Quadrupole sum rules for the m = 2 state of planar hydrogen, and the bounds that they give

In atomic units and the continuum, H = −½∇² − 1/r in the plane, and ψ is its nodeless state with m = 2, of energy E = −2/25. The operator W = (x + iy)² raises its angular momentum by 2. Let w be the weights of the normalized Wψ on the levels of H, continuum included, and ω their energies above E, in units of 2|E|. From the sums t_k = Σw/ωᵏ, bound P = Σwω/(ω² − ν²), this channel's part of the response at the real frequency ν = 1/4; and this channel's mean excitation energy I, defined by t₋₁ ln I = Σwω ln ω. Bounds are rounded outwards. Widths are taken from the printed bounds; other table entries, intermediate steps and diagnostics use unrounded values.

With s = 2r/5, the reduced radial function of Wψ is g = s^(9/2) e⁻ˢ, with the moments ⟨s⁻²⟩ = 1/18, ⟨s⁻¹⟩ = 2/9, ⟨s⟩ = 5, ⟨s²⟩ = 55/2 and ⟨s³⟩ = 165. In its channel, K = (H − E)/(2|E|) acts as K sʲg = [(j + 2)sʲ⁻¹ − ½j(j + 8)sʲ⁻²]g. Its lowest levels are ω₁ = ½(1 − (5/9)²) = 28/81 and ω₂ = ½(1 − (5/11)²) = 48/121, and the continuum starts at ½. Since Kg = 2g/s, t₋₁ = 4/9 and t₋₂ = 2/9.

Inverse powers stay polynomial (Dalgarno–Lewis). Matching from the top power down gives K⁻¹g = (3/4 + s/3)g, K⁻²g = (19/16 + 19s/36 + s²/12)g and K⁻³g = (115/48 + 115s/108 + 289s²/1440 + s³/60)g. So t₁ = 3/4 + 5/3 = 29/12, t₂ = ‖K⁻¹g‖²/‖g‖² = 9/16 + 5/2 + 55/18 = 881/144, and likewise t₃ = 27629/1728, t₄ = 886301/20736 and t₅ = 28907027/248832. All sums to t₁₈ take 34 ms in exact arithmetic. They are moments in u = 1/ω, which lies between 0 and 81/28. Gauss's rule with k free nodes matches 2k moments, and Radau's, with one more node fixed, matches 2k + 1. If a function's next derivative keeps one sign, so does the error of either.

P is the integral of v/(1 − v/16) over v = u², with weights wω whose moments are t₋₁, t₁, t₃, …; these rules are its Padé approximants. The mean is t₁/t₋₁ = 87/16, and the function is convex, so P ≥ (29/12)/(1 − 87/256) = 1856/507 ≈ 3.660. The variance of v is 2461/384. All derivatives are positive, so a node at the end, 1/ω₁² = 6561/784, gives an upper bound. It takes the share 0.42725 and leaves the rest at 3.2510, so P ≤ (4/9)(0.42725×17.546 + 0.57275×4.0800) ≈ 4.371.
k | last sum used | Gauss | Radau | width/P
1 | t₃ | 3.66 | 4.38 | 17%
2 | t₇ | 4.279 | 4.305 | 0.60%
3 | t₁₁ | 4.30266 | 4.30331 | 0.015%
4 | t₁₅ | 4.303266 | 4.303279 | 0.00030%
The closed-form spectrum gives P = 4.30328 to six digits (uncertified).

For I, −ln u has positive even derivatives, so Gauss's rule for the weights wω is too low. Those of −u ln u are negative, so the rule for wω² is too high. One node each gives t₋₁/t₀ = 4/9 ≤ I ≤ t₋₂/t₋₁ = 1/2. Two nodes are the roots of 15/4 − 49u/12 + u² and of 3 − 15u/4 + u². They put 0.1506 at 1.395 and 0.2938 at 2.689 in the first case, and 0.0918 at 1.157 and 0.1305 at 2.593 in the second.
k | last sum used | lower | upper | width/I
1 | t₀ | 0.444 | 0.500 | 12%
2 | t₂ | 0.4646 | 0.4677 | 0.66%
3 | t₄ | 0.46621 | 0.46664 | 0.092%
4 | t₆ | 0.466448 | 0.466536 | 0.019%
5 | t₈ | 0.466495 | 0.466519 | 0.0051%
6 | t₁₀ | 0.4665075 | 0.4665148 | 0.0016%
The closed-form spectrum gives I = 0.466513 to six digits (uncertified).